Rydberg blockade on a 12-site fragment of the simple cubic lattice, at detuning Δ = 2

Among 12 atoms, the blockaded pairs are 1–3, 1–5, 2–3, 2–6, 3–7, 4–5, 4–6, 5–7, 6–7, 6–8, 6–10, 7–9, 7–11, 8–9, 8–12, 10–11, 10–12. No such pair may be doubly excited. In units of half the Rabi frequency, H = −Σ σˣᵢ − Δk on the allowed configurations, where k counts excited atoms and Δ = 2. Bound the lowest energy E₀.

Bounds, including those on Hψ/ψ, ⟨k⟩ and the cliques' levels, are rounded outwards (lower ones down, upper ones up). Widths come from the printed bounds.

Keeping the blockade only inside the cliques {1,3}, {2,6}, {4,5}, {7,9}, {8,12}, {10,11} enlarges the space, which can only lower the energy. Each clique is then a superatom whose drive grows as √size, with lowest level −(2 + √(4 + 4×2))/2 > −2.733, so E₀ ≥ −6×2.733 = −16.398.

Off-diagonal elements are ≤ 0, so E₀ ≥ min Hψ/ψ for any ψ > 0 (Barta). The N(k) configurations with k excitations leave at most F(k) atoms free to be excited. Take ψ = 1.36ᵏ. Then Hψ/ψ (last column) is lowest for an excited set that leaves the most free:
k | N | such a set | its free atoms | F | −k/1.36 − 2k − 1.36F ≥
0 | 1 | {} | {1…12} | 12 | −16.32
1 | 12 | {1} | {2,4,6…12} | 9 | −14.98
2 | 49 | {1,2} | {4,7…12} | 7 | −15
3 | 88 | {1,2,4} | {7…12} | 6 | −16.37
4 | 72 | {1,2,4,7} | {8,10,12} | 3 | −15.03
5 | 24 | {1,2,4,7,8} | {10} | 1 | −15.04
6 | 3 | {1,2,4,7,8,10} | {} | 0 | −16.42
So this ψ gives E₀ ≥ −16.42. From above, ψ = 2.5ᵏ weights the rows by N×6.25ᵏ ≈ 1, 75, 1914, 21,484, 109,863, 228,882, 178,814. The unrounded weights give ⟨k⟩ ≥ 5.036, so E₀ ≤ −(2 + 2/2.5)⟨k⟩ ≤ −14.10.

Now let ψ be any function of k. Barta gives E₀ ≥ −15.41 if every ratio r(k) = ψ(k+1)/ψ(k) has F(k)r(k) ≤ 15.41 − 2k − k/r(k−1). Rounding each down:
  r(0) = 15.41/12 → 1.284
  r(1) = (15.41 − 2 − 1/1.284)/9 → 1.403
  r(2) = (15.41 − 4 − 2/1.403)/7 → 1.426
  r(3) = (15.41 − 6 − 3/1.426)/6 → 1.217
  r(4) = (15.41 − 8 − 4/1.217)/3 → 1.374
  r(5) = (15.41 − 10 − 5/1.374)/1 → 1.77
and finally 15.41 − 12 − 6/1.77 ≈ 0.020 ≥ 0. This is a tridiagonal eigenproblem with squared off-diagonals (k+1)F(k) = 12, 18, 21, 24, 15, 6. Rayleigh's upper bound replaces F(k) by its mean (k+1)N(k+1)/N(k), giving 12, 2²×49/12 ≈ 16.3, 3²×88/49 ≈ 16.2, 4²×72/88 ≈ 13.1, 5²×24/72 ≈ 8.33, 6²×3/24 ≈ 4.50.

Barta's and Rayleigh's bounds, each optimized separately, with parameters counted after symmetry and widths relative to the 2.5886 that driving provably gains below −12:
  ψ(k), from the two tridiagonal eigenvalues (6 parameters): [−15.4050, −14.1465], 49%
  a factor per excited atom (4 parameters): [−16.3924, −14.5365], 72%
  × a function of k (9 parameters): [−15.4050, −14.5377], 34%
  × a factor per free atom (13 parameters): [−14.7561, −14.5525], 7.9%
  × second-neighbour pair factors (18 parameters): [−14.7105, −14.5526], 6.1%
  eigenvector (all 249 configurations): [−14.5887, −14.5886]

Elsewhere ψ(k) gives [−2.61, −2.51] at Δ = −4, [−8.03, −6.83] at Δ = 0 and [−120.31, −120.22] at Δ = 20. For large Δ the ends approach −6Δ − 6/Δ and −6Δ − 4.50/Δ.